Sturmian bounds for H₅⁴⁺ as a piece of the face-centred cubic lattice

Nuclei 1–5, each of charge 1, are fixed at (0,0,1), (0,1,0), (1,0,0), (1,2,0) and (2,2,1), in units of 1.2/√2. An electron in ℝ³, at distances r₁, …, r₅ from them, has H = −½Δ − 1/r₁ − … − 1/r₅ in atomic units. We enclose its ground energy E.

Bounds are rounded outwards (lower ones down, upper ones up), and the ratios Mv/v up for E's lower bound and down for its upper one. Gaps and percentages of −E come from the printed bounds.

The point group is C₁, and no two sites are equivalent. The table gives the distances Rᵢⱼ, the potential of the other charges Zⱼ, and ⟨H⟩ (rounded up) in each nucleus's own 1s orbital. Distances, overlaps and matrices are shown rounded, but used unrounded.
site | to 1 | to 2 | to 3 | to 4 | to 5 | Σ Zⱼ/Rᵢⱼ | 1s energy
1 | 0 | 1.2 | 1.2 | 2.08 | 2.4 | 2.56 | −2.69
2 | 1.2 | 0 | 1.2 | 1.2 | 2.08 | 2.98 | −2.95
3 | 1.2 | 1.2 | 0 | 1.70 | 2.08 | 2.74 | −2.82
4 | 2.08 | 1.2 | 1.70 | 0 | 1.2 | 2.74 | −2.82
5 | 2.4 | 2.08 | 2.08 | 1.2 | 0 | 2.21 | −2.48
Site 2 gives E ≤ −2.95, and merging all 5 units of charge gives E ≥ −12.5.

In the inner product of −½Δ + k²/2, k/rᵢ = Σₙ Pᵢₙ/n, where Pᵢₙ projects on the n² Sturmians of shell n about site i (hydrogen orbitals, all with exponent k). So H ≥ −k²/2 exactly when K = Σ ZᵢPᵢₙ/n is at most k (Birman–Schwinger). Past shell N, replacing 1/n by 1/(N+1) raises K and gives a lower bound on E, while replacing it by 0 gives an upper bound. As Σₙ Pᵢₙ = 1, either leaves a finite matrix.

For N = 1, K ≤ 2.5 + ½Σ ZᵢPᵢ₁, and that sum's nonzero eigenvalues are those of Mᵢⱼ = S(Rᵢⱼ)Zⱼ, with the overlap S(R) = (1+kR)e^(−kR). For a positive v, the top one lies between the least and greatest (Mv)ᵢ/vᵢ (Collatz–Wielandt). At k = 3.2, S(1.2) = 0.104, S(1.70) = 0.028, S(2.08) = 0.0099 and S(2.4) = 0.0040. Here are M and a v:
M | 1 | 2 | 3 | 4 | 5 | v | Mv/v
1 | 1 | 0.104 | 0.104 | 0.010 | 0.004 | 1 | 1.222
2 | 0.104 | 1 | 0.104 | 0.104 | 0.010 | 1 | 1.322
3 | 0.104 | 0.104 | 1 | 0.028 | 0.010 | 1 | 1.247
4 | 0.010 | 0.104 | 0.028 | 1 | 0.104 | 1 | 1.247
5 | 0.004 | 0.010 | 0.010 | 0.104 | 1 | 1 | 1.128
So K ≤ 2.5 + 1.322/2 ≤ 3.2, and E ≥ −5.12.
For the upper bound, K ≥ Σ ZᵢPᵢ₁. At k = 1.88, S(1.2) = 0.341, S(1.70) = 0.172, S(2.08) = 0.099 and S(2.4) = 0.061. Here are M and a v:
M | 1 | 2 | 3 | 4 | 5 | v | Mv/v
1 | 1 | 0.341 | 0.341 | 0.099 | 0.061 | 5 | 1.885
2 | 0.341 | 1 | 0.341 | 0.341 | 0.099 | 6 | 1.902
3 | 0.341 | 0.341 | 1 | 0.172 | 0.099 | 5 | 1.982
4 | 0.099 | 0.341 | 0.172 | 1 | 0.341 | 5 | 1.885
5 | 0.061 | 0.099 | 0.099 | 0.341 | 1 | 3 | 2.030
So K reaches 1.885 ≥ 1.88, and E ≤ −1.7672.

More shells, with k tuned, give these bounds in interval arithmetic.
N | functions | tail 5/(N+1) | lower | upper | gap/(−E) | time
1 | 5 | 5/2 | −4.91 | −1.81 | 87% | 30 ms
2 | 25 | 5/3 | −3.80 | −2.79 | 28% | 30 ms
3 | 70 | 5/4 | −3.63 | −3.34 | 8.1% | 30 ms
4 | 150 | 1 | −3.593 | −3.506 | 2.4% | 60 ms
6 | 455 | 5/7 | −3.578 | −3.556 | 0.62% | 0.3 s
8 | 1020 | 5/9 | −3.5735 | −3.5646 | 0.25% | 1.4 s
10 | 1925 | 5/11 | −3.5721 | −3.5669 | 0.15% | 4.2 s
From N = 6 to 10 the gap falls like N^−2.8. The upper bound passes site 2's −2.95 by N = 3. An uncertified Ritz calculation in 251 Gaussians gives −3.5701.

A cut only misprices the weight beyond it. Here, uncertified, are the N = 10 trial state's weights ⟨Pᵢₙ⟩ in percent, the Gaussians' ⟨1/rᵢ⟩ = −∂E/∂Zᵢ, and the same derivative of the N = 2 lower bound.
site | n=1 | 2 | 3 | 4 | 5 | n>5 | ⟨1/rᵢ⟩ | at N=2
1 | 20.1 | 37.4 | 30.4 | 8.0 | 1.8 | 2.3 | 0.898 | 1.10
2 | 42.3 | 41.7 | 12.8 | 1.4 | 0.8 | 1.0 | 1.18 | 1.35
3 | 28.7 | 41.7 | 23.3 | 3.5 | 1.3 | 1.5 | 1.02 | 1.18
4 | 23.0 | 35.4 | 28.1 | 9.4 | 2.0 | 2.1 | 0.924 | 1.04
5 | 6.0 | 19.0 | 33.8 | 26.7 | 8.6 | 5.9 | 0.624 | 0.787
So ⟨−½Δ⟩ ≈ −3.570 + 0.898 + 1.18 + 1.02 + 0.924 + 0.624 ≈ 1.1. Cutting only some sites from 6 shells to 2 drops the lower bound from −3.578 to −3.670 for {5} (2.6% of −E), −3.608 for {4} (0.84%), −3.607 for {1} (0.81%), −3.595 for {3} (0.48%) and −3.588 for {2} (0.28%).

Changing the charge of {2}, at N = 6:
charge | E
0.25 | [−2.807, −2.789]
0.5 | [−3.040, −3.022]
0.75 | [−3.296, −3.277]
1 | [−3.578, −3.556]
1.25 | [−3.893, −3.865]
1.5 | [−4.251, −4.210]
E is concave in it, with slope −⟨1/r₂⟩. So the chords from 1 to 0.75 and 1.25 prove 1.0 ≤ ⟨1/r₂⟩ ≤ 1.35.